Frustration among twelve commuting Pauli strings on six qubits

Each site has a spin ½ with Pauli matrices X, Y, Z, and a string is a product of these. Using the relations among its commuting terms, find the lowest eigenvalue E₀ of
  (a) H = −3Y₂X₃ + Z₄X₅ − Z₄Z₆ − 3X₅Z₆ − 2Y₁X₂Z₃ − 3Y₁Z₂Y₃ + 2X₁Y₂Z₄ + X₁X₃Z₄ − 2X₁X₃Z₆ − 2Z₁Z₂Z₃X₅ + Y₁Y₄Y₅X₆ − Y₂X₃X₅Z₆
  (b) H = 2X₂X₃ − X₄X₅ − X₄X₆ − 3X₅X₆ − 3X₁Y₂Y₃ − X₁Z₂Z₃ + 2Y₁X₂X₄ − 2Y₁X₂X₅ − Y₁X₂X₆ − Z₁Z₂Y₃X₄ − X₁Z₄Y₅Y₆ − 2X₂X₃X₄X₆
  (c) H = −Y₂Y₃ − Z₄X₅ + Z₄Z₆ − X₅Z₆ − 2Z₁Z₂X₃ + Z₁X₂Z₃ − Y₁Y₂X₅ + 2Y₁Y₂Z₆ − 2Y₁Y₃X₅ − Y₁Y₃Z₆ − X₁X₂X₃Z₆ − Z₁Y₄Y₅Y₆
  (d) H = −3X₂Y₃ − 2Z₄X₅ + Z₄Z₆ − X₅Z₆ − X₁X₂Z₄ + 2X₁X₂X₅ + 2X₁Y₃Z₄ + 3X₁Y₃X₅ + 3X₁Y₃Z₆ + Z₁Y₂Z₃Z₄ − Z₁Z₂X₃Z₆ + 3Z₁Y₂Z₃Z₆

(a) Give each string the sign that H favours: g₁ = Y₂X₃, g₂ = −Z₄X₅, g₃ = Z₄Z₆, g₄ = X₅Z₆, g₅ = Y₁X₂Z₃, g₆ = Y₁Z₂Y₃, g₇ = −X₁Y₂Z₄, g₈ = −X₁X₃Z₄, g₉ = X₁X₃Z₆, g₁₀ = Z₁Z₂Z₃X₅, g₁₁ = −Y₁Y₄Y₅X₆, g₁₂ = Y₂X₃X₅Z₆. With the projectors uₖ = (1 − gₖ)/2,
  H = −22 + 6u₁ + 2u₂ + 2u₃ + 6u₄ + 4u₅ + 6u₆ + 4u₇ + 2u₈ + 4u₉ + 4u₁₀ + 2u₁₁ + 2u₁₂.

Where a product is −1, at least one factor is −1. Among the frustrated products are
  g₁g₅g₆ = (−Y₁Z₂Y₃)(Y₁Z₂Y₃) = −1, so u₁ + u₅ + u₆ ≥ 1
  g₂g₃g₄ = (−X₅Z₆)(X₅Z₆) = −1, so u₂ + u₃ + u₄ ≥ 1
  g₄g₆g₉g₁₀ = (Y₁Z₂Y₃X₅Z₆)(X₁X₃Z₆)(Z₁Z₂Z₃X₅) = (−Z₁Z₂Z₃X₅)(Z₁Z₂Z₃X₅) = −1, so u₄ + u₆ + u₉ + u₁₀ ≥ 1
With weights 4, 2 and 2 they add up to 4u₁ + 2u₂ + 2u₃ + 4u₄ + 4u₅ + 6u₆ + 2u₉ + 2u₁₀ ≥ 8. No coefficient exceeds H's, so E₀ ≥ −22 + 8 = −14.

The strings g₁, g₂, g₃, g₅, g₇ and g₁₁ are independent, so some state has g₁ = g₂ = g₅ = g₇ = g₁₁ = 1, g₃ = −1. In it
  g₄ = −g₂g₃ = 1
  g₆ = −g₁g₅ = −1
  g₈ = g₁g₇ = 1
  g₉ = −g₁g₃g₇ = 1
  g₁₀ = g₂g₅g₇ = 1
  g₁₂ = −g₁g₂g₃ = 1
It pays for g₃ and g₆, and has energy −22 + 2 + 6 = −14. The bounds meet, so E₀ = −14.

(b) Let g₁ = −X₂X₃, g₂ = X₄X₅, g₃ = X₄X₆, g₄ = X₅X₆, g₅ = X₁Y₂Y₃, g₆ = X₁Z₂Z₃, g₇ = −Y₁X₂X₄, g₈ = Y₁X₂X₅, g₉ = Y₁X₂X₆, g₁₀ = Z₁Z₂Y₃X₄, g₁₁ = X₁Z₄Y₅Y₆, g₁₂ = X₂X₃X₄X₆. Then
  H = −20 + 4u₁ + 2u₂ + 2u₃ + 6u₄ + 6u₅ + 2u₆ + 4u₇ + 4u₈ + 2u₉ + 2u₁₀ + 2u₁₁ + 4u₁₂.

Among the frustrated products are
  g₁g₃g₁₂ = (−X₂X₃X₄X₆)(X₂X₃X₄X₆) = −1, so u₁ + u₃ + u₁₂ ≥ 1
  g₂g₇g₈ = (−Y₁X₂X₅)(Y₁X₂X₅) = −1, so u₂ + u₇ + u₈ ≥ 1
  g₅g₇g₁₀ = (−Z₁Z₂Y₃X₄)(Z₁Z₂Y₃X₄) = −1, so u₅ + u₇ + u₁₀ ≥ 1
With weights 2, 2 and 2 they add up to 2u₁ + 2u₂ + 2u₃ + 2u₅ + 4u₇ + 2u₈ + 2u₁₀ + 2u₁₂ ≥ 6, so E₀ ≥ −20 + 6 = −14.

The strings g₁, g₂, g₃, g₅, g₇ and g₁₁ are independent, so some state has g₁ = g₅ = g₇ = g₁₁ = 1, g₂ = g₃ = −1. In it
  g₄ = g₂g₃ = 1
  g₆ = g₁g₅ = 1
  g₈ = −g₂g₇ = 1
  g₉ = −g₃g₇ = 1
  g₁₀ = −g₅g₇ = −1
  g₁₂ = −g₁g₃ = 1
It pays for g₂, g₃ and g₁₀, and has energy −20 + 2 + 2 + 2 = −14. The bounds meet, so E₀ = −14.

(c) Let g₁ = Y₂Y₃, g₂ = Z₄X₅, g₃ = −Z₄Z₆, g₄ = X₅Z₆, g₅ = Z₁Z₂X₃, g₆ = −Z₁X₂Z₃, g₇ = Y₁Y₂X₅, g₈ = −Y₁Y₂Z₆, g₉ = Y₁Y₃X₅, g₁₀ = Y₁Y₃Z₆, g₁₁ = X₁X₂X₃Z₆, g₁₂ = Z₁Y₄Y₅Y₆. Then
  H = −15 + 2u₁ + 2u₂ + 2u₃ + 2u₄ + 4u₅ + 2u₆ + 2u₇ + 4u₈ + 4u₉ + 2u₁₀ + 2u₁₁ + 2u₁₂.

Among the frustrated products are
  g₁g₅g₆ = (Z₁X₂Z₃)(−Z₁X₂Z₃) = −1, so u₁ + u₅ + u₆ ≥ 1
  g₄g₇g₈ = (Y₁Y₂Z₆)(−Y₁Y₂Z₆) = −1, so u₄ + u₇ + u₈ ≥ 1
  g₂g₃g₉g₁₀ = (−X₅Z₆)(Y₁Y₃X₅)(Y₁Y₃Z₆) = (−Y₁Y₃Z₆)(Y₁Y₃Z₆) = −1, so u₂ + u₃ + u₉ + u₁₀ ≥ 1
With weights 2, 2 and 2 they add up to 2u₁ + 2u₂ + 2u₃ + 2u₄ + 2u₅ + 2u₆ + 2u₇ + 2u₈ + 2u₉ + 2u₁₀ ≥ 6, so E₀ ≥ −15 + 6 = −9.

The strings g₁, g₂, g₃, g₅, g₇ and g₁₂ are independent, so some state has g₁ = g₂ = g₃ = g₅ = g₇ = g₁₂ = 1. In it
  g₄ = −g₂g₃ = −1
  g₆ = −g₁g₅ = −1
  g₈ = g₂g₃g₇ = 1
  g₉ = g₁g₇ = 1
  g₁₀ = −g₁g₂g₃g₇ = −1
  g₁₁ = g₂g₃g₅g₇ = 1
It pays for g₄, g₆ and g₁₀, and has energy −15 + 2 + 2 + 2 = −9. The bounds meet, so E₀ = −9.

(d) Let g₁ = X₂Y₃, g₂ = Z₄X₅, g₃ = −Z₄Z₆, g₄ = X₅Z₆, g₅ = X₁X₂Z₄, g₆ = −X₁X₂X₅, g₇ = −X₁Y₃Z₄, g₈ = −X₁Y₃X₅, g₉ = −X₁Y₃Z₆, g₁₀ = −Z₁Y₂Z₃Z₄, g₁₁ = Z₁Z₂X₃Z₆, g₁₂ = −Z₁Y₂Z₃Z₆. Then
  H = −23 + 6u₁ + 4u₂ + 2u₃ + 2u₄ + 2u₅ + 4u₆ + 4u₇ + 6u₈ + 6u₉ + 2u₁₀ + 2u₁₁ + 6u₁₂.

Among the frustrated products are
  g₁g₅g₇ = (X₁Y₃Z₄)(−X₁Y₃Z₄) = −1, so u₁ + u₅ + u₇ ≥ 1
  g₂g₃g₄ = (−X₅Z₆)(X₅Z₆) = −1, so u₂ + u₃ + u₄ ≥ 1
With weights 2 and 2 they add up to 2u₁ + 2u₂ + 2u₃ + 2u₄ + 2u₅ + 2u₇ ≥ 4, so E₀ ≥ −23 + 4 = −19.

The strings g₁, g₂, g₃, g₅ and g₁₀ are independent, so some state has g₁ = g₂ = g₁₀ = 1, g₃ = g₅ = −1. In it
  g₄ = −g₂g₃ = 1
  g₆ = −g₂g₅ = 1
  g₇ = −g₁g₅ = 1
  g₈ = −g₁g₂g₅ = 1
  g₉ = g₁g₃g₅ = 1
  g₁₁ = −g₁g₃g₁₀ = 1
  g₁₂ = −g₃g₁₀ = 1
It pays for g₃ and g₅, and has energy −23 + 2 + 2 = −19. The bounds meet, so E₀ = −19.